Limits on short-range order in an alloy on the triangular lattice

The infinite triangular lattice consists of the integer points (x, y), with metric R² = x² + xy + y². A fraction θ of the sites hold solute atoms (n = 1), and the rest host atoms (n = 0). Each symmetry class of pairs has a mean P = ⟨nᵢnⱼ⟩ and a Warren–Cowley parameter α = (P − θ²)/(θ − θ²).

class | R² | example | pairs per site
1 | 1 | (0,0) to (1,0) | 3
3 | 4 | (0,0) to (2,0) | 3
5 | 9 | (0,0) to (3,0) | 3

Bound α₅ from both sides, over all arrangements with (θ, α₁, α₃) = (1/2, −0.3, −0.3), (1/2, −0.3, −0.1), (1/2, −0.15, −0.2), (1/4, 0.7, 0.4), (1/3, −0.2, −0.25), (2/5, −0.3, −0.25), (1/6, 0.4, 0.7), (1/4, 0.4, 0.1) or (1/4, 0.05, −0.25).

An inequality that holds in every state of a small cluster can be averaged over all the cluster's symmetry images. That makes it a linear constraint on the moments (θ, P₁, P₃, P₅) in any configuration, periodic or not. Below, a, b, c, … are the values on a cluster's sites, in order, and brackets give the classes of their pairs. Coexisting domains of periodic structures attain any weighted mean of their moments.

For (1/2, −0.3, −0.3), P = (1 + α)/4.
On the equilateral triangle a (0,0), b (1,0), c (0,1) [all pairs in class 1], the integer N = a+b+c has ⟨N⟩ = 3θ and ⟨N²⟩ = 3θ + 6P₁, so (N−1)(N−2) ≥ 0 gives L₁ = 1 − 3θ + 3P₁ ≥ 0.
P₁ = (3θ + L₁ − 1)/3 ≥ 1/6, so α₁ ≥ −1/3. Let I be solute atoms only where x − y ≡ 0 mod 3 (3-site √3×√3 cell), with moments (1/3, 0, 0, 1/3). Let II be host atoms only where x − y ≡ 0 mod 3 (3-site √3×√3 cell), with moments (2/3, 1/3, 1/3, 2/3). The mixture (1/2) I + (1/2) II attains it.
On (0,0), (1,0) [in class 1], L₂ = ⟨b(1−a)⟩ = θ − P₁ ≥ 0.
P₁ = θ − L₂ ≤ 1/2, so α₁ ≤ 1. Let III be the pure host, with moments (0, 0, 0, 0). Let IV be the pure solute, with moments (1, 1, 1, 1). The mixture (1/2) III + (1/2) IV attains it.

Now fix α₁ = −0.3, so that P₁ = 7/40.
On the equilateral triangle a (0,0), b (2,0), c (0,2) [all pairs in class 3], (a+b+c−1)(a+b+c−2) ≥ 0 gives L₃ = 1 − 3θ + 3P₃ ≥ 0.
P₃ = (3θ + L₃ − 1)/3 ≥ 1/6, so α₃ ≥ −1/3. Let V be solute atoms only at (0,0), (0,1), (1,2), (1,3), with periods (2,2), (−2,4) (12-site 2√3×2√3 cell), with moments (1/3, 5/36, 0, 1/18). The mixture (11/25) I + (3/50) V + (1/2) II attains it.
On (0,0), (2,0) [in class 3], L₄ = ⟨b(1−a)⟩ = θ − P₃ ≥ 0.
P₃ = θ − L₄ ≤ 1/2, so α₃ ≤ 1. Let VI be solute atoms only where y ≡ 0 mod 2 (2-site cell), with moments (1/2, 1/6, 1/2, 1/6). The mixture (1/80) III + (39/40) VI + (1/80) IV attains it.

Now fix α₃ = −0.3, so that P₁ = 7/40 and P₃ = 7/40.
On (0,0), (3,0), (0,3) [all pairs in class 5], (a+b+c−1)(a+b+c−2) ≥ 0 gives L₅ = 1 − 3θ + 3P₅ ≥ 0.
P₅ = (3θ + L₅ − 1)/3 ≥ 1/6, so α₅ ≥ −1/3. Let VII be solute atoms only at (0,−1), (1,−1), (−1,0), (0,0), (1,0), (−1,1), (0,1), (1,1), (2,2), with periods (3,3), (−3,6) (27-site 3√3×3√3 cell), with moments (1/3, 16/81, 7/81, 0). Let VIII be solute atoms only where x − y ≡ 0, 1 mod 4 (4-site cell), with moments (1/2, 1/6, 1/6, 1/6). Let IX be host atoms only where x − y ≡ 0, 1, 2 mod 7 (7-site cell), with moments (4/7, 8/21, 5/21, 5/21). The mixture (27/1720) VII + (797/860) VIII + (9/430) VI + (63/1720) IX attains it.
On (0,0), (3,0) [in class 5], L₆ = ⟨a(1−b)⟩ = θ − P₅ ≥ 0.
P₅ = θ − L₆ ≤ 1/2, so α₅ ≤ 1. The mixture (1/40) III + (9/20) I + (21/40) II attains it. These bounds on α₅ span 67% of a lone pair's range, −1 to 1.

For (1/2, −0.3, −0.1), P = (1 + α)/4, so P₁ = 7/40 and P₃ = 9/40.
P₅ = (3θ + L₅ − 1)/3 ≥ 1/6, so α₅ ≥ −1/3. The mixture (27/1720) VII + (167/215) VIII + (147/860) VI + (63/1720) IX attains it.
On (0,0), (1,0), (3,0) [ab in class 1; bc in 3; ac in 5], (a+b−c)(a+b−c−1) ≥ 0 gives L₇ = θ + P₁ − P₃ − P₅ ≥ 0.
P₅ = θ + P₁ − P₃ − L₇ ≤ 9/20, so α₅ ≤ 4/5. Let X be solute atoms only at (0,0), with periods (2,0), (0,2) (4-site 2×2 cell), with moments (1/4, 0, 1/4, 0). The mixture (1/10) X + (27/80) I + (3/40) VI + (39/80) II attains it. These bounds on α₅ span 57% of a lone pair's range, −1 to 1.

For (1/2, −0.15, −0.2), P = (1 + α)/4, so P₁ = 17/80 and P₃ = 1/5.
P₅ = (3θ + L₅ − 1)/3 ≥ 1/6, so α₅ ≥ −1/3. The mixture (297/3440) VII + (2183/3440) VIII + (267/3440) VI + (693/3440) IX attains it.
On the sites of L₇, (b+c−a)(b+c−a−1) ≥ 0 gives L₈ = θ − P₁ + P₃ − P₅ ≥ 0.
P₅ = θ − P₁ + P₃ − L₈ ≤ 39/80, so α₅ ≤ 19/20. Let XI be solute atoms only where y ≡ 0, 1 mod 4 (4-site cell), with moments (1/2, 1/3, 1/6, 1/3). The mixture (1/10) III + (21/80) I + (3/40) XI + (9/16) II attains it. These bounds on α₅ span 64% of a lone pair's range, −1 to 1.

For (1/4, 0.7, 0.4), P = (1 + 3α)/16, so P₁ = 31/160 and P₃ = 11/80.
On the sites of L₇, (a−b+c)(a−b+c−1) ≥ 0 gives L₉ = θ − P₁ − P₃ + P₅ ≥ 0.
P₅ = P₁ + P₃ + L₉ − θ ≥ 13/160, so α₅ ≥ 1/10. Let XII be solute atoms only at (0,−2), (1,−2), (2,−2), (0,−1), (1,−1), (2,−1), (−2,0), (−1,0), (0,0), (1,0), (2,0), (−2,1), (−1,1), (0,1), (1,1), (−2,2), (−1,2), (0,2), (3,3), with periods (4,4), (−4,8) (48-site 4√3×4√3 cell), with moments (19/48, 7/24, 3/16, 1/12). The mixture (339/800) III + (27/50) XII + (29/800) IV attains it.
P₅ = θ − P₁ + P₃ − L₈ ≤ 31/160, so α₅ ≤ 7/10. The mixture (93/160) III + (27/80) XI + (13/160) IV attains it. These bounds on α₅ span 45% of a lone pair's range, −1/3 to 1. They rule out α₅ = 0.

For (1/3, −0.2, −0.25), P = (1 + 2α)/9, so P₁ = 1/15 and P₃ = 1/18.
On the straight row a (−1,0), b (0,0), c (1,0), d (2,0) [ab, bc, cd in 1; ac, bd in 3; ad in 5], N = a+b+c+d has ⟨N⟩ = 4θ and ⟨N²⟩ = 4θ + 6P₁ + 4P₃ + 2P₅, so (N−1)(N−2) ≥ 0 gives L₁₀ = 1 − 4θ + 3P₁ + 2P₃ + P₅ ≥ 0.
P₅ = 4θ + L₁₀ − 1 − 3P₁ − 2P₃ ≥ 1/45, so α₅ ≥ −2/5. Let XIII be solute atoms only at (0,0), (3,0), (1,1), (0,2), (2,3), with periods (4,0), (0,4) (16-site 4×4 cell), with moments (5/16, 1/24, 1/24, 1/24). Let XIV be solute atoms only at (2,−1), (−1,0), (0,0), (4,0), (−1,1), (3,1), (4,1), (1,2), (0,5), with periods (3,3), (−3,6) (27-site 3√3×3√3 cell), with moments (1/3, 7/81, 4/81, 0). Let XV be solute atoms only at (2,−1), (−1,0), (0,0), (4,0), (−1,1), (3,1), (4,1), (0,2), (1,2), (0,5), with periods (3,3), (−3,6) (27-site 3√3×3√3 cell), with moments (10/27, 8/81, 2/27, 1/27). Let XVI be solute atoms only at (0,0), (3,0), (1,1), (0,2), (2,2), (2,3), with periods (4,0), (0,4) (16-site 4×4 cell), with moments (3/8, 1/16, 1/8, 1/16). The mixture (332/735) XIII + (297/980) XIV + (171/980) XV + (52/735) XVI only reaches −359/980.
P₅ = θ − P₁ + P₃ − L₈ ≤ 29/90, so α₅ ≤ 19/20. The mixture (1/6) III + (19/30) I + (1/15) XI + (2/15) II attains it. These bounds on α₅ span 90% of a lone pair's range, −1/2 to 1.

For (2/5, −0.3, −0.25), P = (4 + 6α)/25, so P₁ = 11/125 and P₃ = 1/10.
P₅ = 4θ + L₁₀ − 1 − 3P₁ − 2P₃ ≥ 17/125, so α₅ ≥ −1/10. Let XVII be solute atoms only where x − y ≡ 0, 1 mod 5 (5-site cell), with moments (2/5, 2/15, 1/15, 1/15). The mixture (183/1000) I + (2/5) XVI + (39/200) XVII + (111/500) VIII attains it.
P₅ = θ + P₁ − P₃ − L₇ ≤ 97/250, so α₅ ≤ 19/20. The mixture (13/250) III + (6/125) X + (159/250) I + (33/125) II attains it. These bounds on α₅ span 63% of a lone pair's range, −2/3 to 1.

For (1/6, 0.4, 0.7), P = (1 + 5α)/36, so P₁ = 1/12 and P₃ = 1/8.
P₅ = P₁ + P₃ + L₉ − θ ≥ 1/24, so α₅ ≥ 1/10. The mixture (3/5) III + (1/20) X + (1/5) XII + (3/20) VI attains it.
P₅ = θ + P₁ − P₃ − L₇ ≤ 1/8, so α₅ ≤ 7/10. The mixture (2/3) III + (1/6) X + (1/8) II + (1/24) IV attains it. These bounds on α₅ span 50% of a lone pair's range, −1/5 to 1. They rule out α₅ = 0.

For (1/4, 0.4, 0.1), P = (1 + 3α)/16, so P₁ = 11/80 and P₃ = 13/160.
Trivially P₅ ≥ 0, so α₅ ≥ −1/3. Let XVIII be solute atoms only where 7x + 3y ≡ 0, 1, 3, 4, 7, 8, 10, 11, 14, 15, 17, 18, 21, 37 mod 40 (40-site cell), with moments (7/20, 29/120, 2/15, 1/24). The mixture (6081/26240) III + (527/6560) X + (17091/26240) VII + (3/82) XVIII only reaches −40/123.
P₅ = θ − P₁ + P₃ − L₈ ≤ 31/160, so α₅ ≤ 7/10. The mixture (79/160) III + (3/32) I + (27/80) XI + (3/40) II attains it. These bounds on α₅ span 78% of a lone pair's range, −1/3 to 1.

For (1/4, 0.05, −0.25), P = (1 + 3α)/16, so P₁ = 23/320 and P₃ = 1/64.
Trivially P₅ ≥ 0, so α₅ ≥ −1/3. Let XIX be solute atoms only where x − y ≡ 0 mod 5 (5-site cell), with moments (1/5, 0, 0, 0). Let XX be solute atoms only where 2x − 3y ≡ 0, 2, 5, 13 mod 16 (16-site cell), with moments (1/4, 5/48, 0, 0). The mixture (171/440) XIX + (104/275) XX + (2151/17600) XIV + (1953/17600) VII attains it.
On a (1,−1), b (2,−1), c (3,−1), d (0,0), e (1,0), f (2,0), g (3,0), k (−1,1), l (0,1), m (1,1), o (2,1), p (3,1), r (−1,2), s (0,2), t (1,2), u (2,2), v (−1,3), w (0,3), β (1,3), add these lines, whose means follow the arrows:
  6(e + f + l + o + s + t) + b + d + g + r + u + w → 42θ
  −(be + bf + de + dl + fg + go + lr + ou + rs + sw + tu + tw) − 3(ef + el + fo + ls + ot + st) − 4(em + fm + lm + mo + ms + mt) → −54P₁
  6(am + cm + km + mp + mv + mβ) + 4(ac + ak + cp + kv + pβ + vβ) + 2(et + fs + lo) + bl + bo + df + ds + eg + er + fu + gt + lw + ow + rt + su → 78P₃
  −(br + bu + dg + dw + gw + ru) − 6(at + cs + eβ + fv + ko + lp) → −42P₅
Over 2¹⁹ states the least sum is 0, so L₁₁ = 7θ − 9P₁ + 13P₃ − 7P₅ ≥ 0.
P₅ = (7θ − 9P₁ + 13P₃ − L₁₁)/7 ≤ 209/1120, so α₅ ≤ 139/210. Let XXI be solute atoms only at (0,0), (3,0), (3,1), (0,3), with periods (4,0), (0,4) (16-site 4×4 cell), with moments (1/4, 5/48, 0, 5/48). Let XXII be solute atoms only at (−1,0), (0,0), (3,0), (4,0), (−1,1), (0,1), (3,1), (0,3), (3,3), (4,3), (−1,4), (0,4), (3,4), (4,4), with periods (7,0), (0,7) (49-site 7×7 cell), with moments (2/7, 16/147, 5/147, 29/147). The mixture (211/1600) III + (21/100) XXI + (147/320) XXII + (159/800) I only reaches 31/50. These bounds on α₅ span 75% of a lone pair's range, −1/3 to 1.

The searches whose results were kept took 3 s.